Ground-state bootstrap of an anharmonic well in a magnetic field

A spinless particle of unit mass and charge moves in ℝ², with ħ = 1, in a uniform field B = 3 across the plane. H = ½(p − A)² + V, with A = ½B(−y, x) and
  V = (x² + y²) − 0.25(x² + y²)² + x²y² + 0.1(x² + y²)³ + x².
Bound the ground energy E₀ on both sides.

Bounds, including those on V and trial energies, are rounded outwards (lower ones down, upper ones up). Widths and growth factors come from the printed numbers.

Expanded,
  H = 0.5p_x² + 0.5p_y² − 1.5xp_y + 1.5yp_x + 0.1x⁶ + 0.3x⁴y² + 0.3x²y⁴ + 0.1y⁶ − 0.25x⁴ + 0.5x²y² − 0.25y⁴ + 3.125x² + 2.125y².
Means are averaged over the symmetries (x, y) → (−x, −y); y → −y with complex conjugation. The equations of motion are
  i[H, x] = p_x + 1.5y
  i[H, y] = p_y − 1.5x
  i[H, p_x] = 1.5p_y − 0.6x⁵ − 1.2x³y² − 0.6xy⁴ + x³ − xy² − 6.25x
  i[H, p_y] = −1.5p_x − 0.6x⁴y − 1.2x²y³ − 0.6y⁵ − x²y + y³ − 4.25y
and stationarity gives
  O = xy: ⟨xp_y⟩ + ⟨yp_x⟩ − 1.5⟨x²⟩ + 1.5⟨y²⟩ = 0
  O = xp_x: ⟨p_x²⟩ + 1.5⟨xp_y⟩ + 1.5⟨yp_x⟩ − 0.6⟨x⁶⟩ − 1.2⟨x⁴y²⟩ − 0.6⟨x²y⁴⟩ + ⟨x⁴⟩ − ⟨x²y²⟩ − 6.25⟨x²⟩ = 0
  O = yp_y: ⟨p_y²⟩ − 1.5⟨xp_y⟩ − 1.5⟨yp_x⟩ − 0.6⟨x⁴y²⟩ − 1.2⟨x²y⁴⟩ − 0.6⟨y⁶⟩ − ⟨x²y²⟩ + ⟨y⁴⟩ − 4.25⟨y²⟩ = 0
No operator lowers the ground energy, so ⟨O†[H, O]⟩ ≥ 0:
  O = x − iy: −⟨xp_y⟩ + ⟨yp_x⟩ + 1.5⟨x²⟩ + 1.5⟨y²⟩ + 1 ≥ 0
  O = p_x + ip_y: −1.5⟨p_x²⟩ − 1.5⟨p_y²⟩ + 0.6⟨x⁵p_y⟩ − 0.6⟨x⁴yp_x⟩ + 1.2⟨x³y²p_y⟩ − 1.2⟨x²y³p_x⟩ + 0.6⟨xy⁴p_y⟩ − 0.6⟨y⁵p_x⟩ − ⟨x³p_y⟩ − ⟨x²yp_x⟩ + ⟨xy²p_y⟩ + ⟨y³p_x⟩ + 6.25⟨xp_y⟩ − 4.25⟨yp_x⟩ + 1.8⟨x⁴⟩ + 3.6⟨x²y²⟩ + 1.8⟨y⁴⟩ − ⟨x²⟩ − ⟨y²⟩ + 5.25 ≥ 0
  O = p_x − ip_y: 1.5⟨p_x²⟩ + 1.5⟨p_y²⟩ − 0.6⟨x⁵p_y⟩ + 0.6⟨x⁴yp_x⟩ − 1.2⟨x³y²p_y⟩ + 1.2⟨x²y³p_x⟩ − 0.6⟨xy⁴p_y⟩ + 0.6⟨y⁵p_x⟩ + ⟨x³p_y⟩ + ⟨x²yp_x⟩ − ⟨xy²p_y⟩ − ⟨y³p_x⟩ − 6.25⟨xp_y⟩ + 4.25⟨yp_x⟩ + 1.8⟨x⁴⟩ + 3.6⟨x²y²⟩ + 1.8⟨y⁴⟩ − ⟨x²⟩ − ⟨y²⟩ + 5.25 ≥ 0
  O = p_x − ix: −⟨p_x²⟩ + 1.5⟨xp_y⟩ − 1.5⟨yp_x⟩ − 0.6⟨x⁶⟩ − 1.2⟨x⁴y²⟩ − 0.6⟨x²y⁴⟩ + 2.5⟨x⁴⟩ + 0.8⟨x²y²⟩ + 0.3⟨y⁴⟩ − 7.75⟨x²⟩ + 0.5⟨y²⟩ + 3.625 ≥ 0
  O = p_y − iy: −⟨p_y²⟩ + 1.5⟨xp_y⟩ − 1.5⟨yp_x⟩ − 0.6⟨x⁴y²⟩ − 1.2⟨x²y⁴⟩ − 0.6⟨y⁶⟩ + 0.3⟨x⁴⟩ + 0.8⟨x²y²⟩ + 2.5⟨y⁴⟩ + 0.5⟨x²⟩ − 5.75⟨y²⟩ + 2.625 ≥ 0
Products of x and p are Weyl-ordered.

The lowest Landau level and V ≥ −0.001, which a sum of squares proves, give E₀ ≥ 1.499. With mixed moments, H equals 2.25 + v†Gv, where the positive pivots of G's Gaussian elimination show that it is a sum of squares:
  v = (p_y, ip_x, iy³, xy², ix²y, x³, iy, x), G = [0.5, −0.33, 0.0135, 0, −0.096, 0, −1.01, −0.75; −0.33, 0.5, 0, 0.0904, 0, −0.0212, 0.75, 1.24; 0.0135, 0, 0.1, 0.0029, 0.1, −0.0006, −0.125, 0.003; 0, 0.0904, 0.0029, 0.1, −0.0203, 0.0442, 0.027, 0.192; −0.096, 0, 0.1, −0.0203, 0.2116, 0.0048, 0.058, −0.024; 0, −0.0212, −0.0006, 0.0442, 0.0048, 0.1, −0.006, −0.125; −1.01, 0.75, −0.125, 0.027, 0.058, −0.006, 2.1749, 1.74; −0.75, 1.24, 0.003, 0.192, −0.024, −0.125, 1.74, 3.1574], pivots ≈ 0.50, 0.28, 0.099, 0.071, 0.069, 0.062, 0.0067, 0.011
So E₀ ≥ 2.25.

By themselves, squares O†O with O above weight 3 add nothing, since their leading terms can't cancel. They count in the rows that impose both ⟨O†O⟩ ≥ 0 and ⟨O†[H, O]⟩ ≥ 0. The weights are 1 for x and y and 3 for each momentum. The table has the least and greatest ⟨H⟩ that the constraints allow, for all O up to a weight, from exactly checked semidefinite duals. The width between them is relative to E₀ − min V ≈ 2.27.

constraints | free moments | lower | upper | width | seconds
squares only | 17 | 2.255 | none | — | 0.02
both, weight 3 | 17 | 2.255 | 2.360 | 0.046 | 0.04
both, weight 4 | 30 | 2.2709 | 2.286 | 0.0067 | 0.09
both, weight 5 | 46 | 2.273347 | 2.27358 | 1.0×10⁻⁴ | 0.2
both, weight 6 | 63 | 2.27337399 | 2.2733764 | 1.1×10⁻⁶ | 0.8

A trial state with 46 oscillator states a mode gives E₀ ≤ 2.27337465. With constraints left out at weight 4, each bound's distance from the opposite end of the best interval, [2.27337399, 2.27337465], grows by the factor in brackets:

restriction | lower | upper
momenta appear in no product | 2.255 (×7.4) | 2.353 (×6.3)
no O above weight 3 mixes variables | 2.258 (×6.2) | 2.327 (×4.2)
⟨O†[H, O]⟩ ≥ 0 only to weight 3, stationarity kept | 2.256 (×7.0) | 2.298 (×2.0)
⟨O†O⟩ only to weight 3 | 2.256 (×7.0) | 2.360 (×6.9)

With ⟨H⟩ at most the trial state's energy, the constraints bound other means, beside uncertified values.

mean of | certified at weight 4 | an optimum with squares only
L = xp_y − yp_x | [0.0174, 0.0239] | 0.024
x² + y² | [0.4416, 0.4466] | 0.46
x² − y² | [−0.0758, −0.0705] | −0.083
(x² + y²)² | [0.390, 0.417] | 0.42

The trial states (x + iy)ᵐ exp(−(x² + y²)/4v) have energies
  m = 0: 0.25/v + 5.25v − v² + 4.8v³ ≤ 2.294 at v = 0.21
  m = 1: 0.5/v − 1.5 + 10.5v − 3v² + 19.2v³ ≤ 3.132 at v = 0.21
At B = 0, weight 4 and a trial state put the ground energy in [1.7247, 1.7308], so the diamagnetic shift is in [0.54257, 0.54868]. In other fields, at weight 4:

B | E₀ | ⟨xp_y − yp_x⟩
1.5 | [1.874, 1.894] | [0.007, 0.024]
4.5 | [2.8174, 2.8268] | [0.024, 0.046]
6 | [3.4437, 3.4499] | [0.028, 0.050]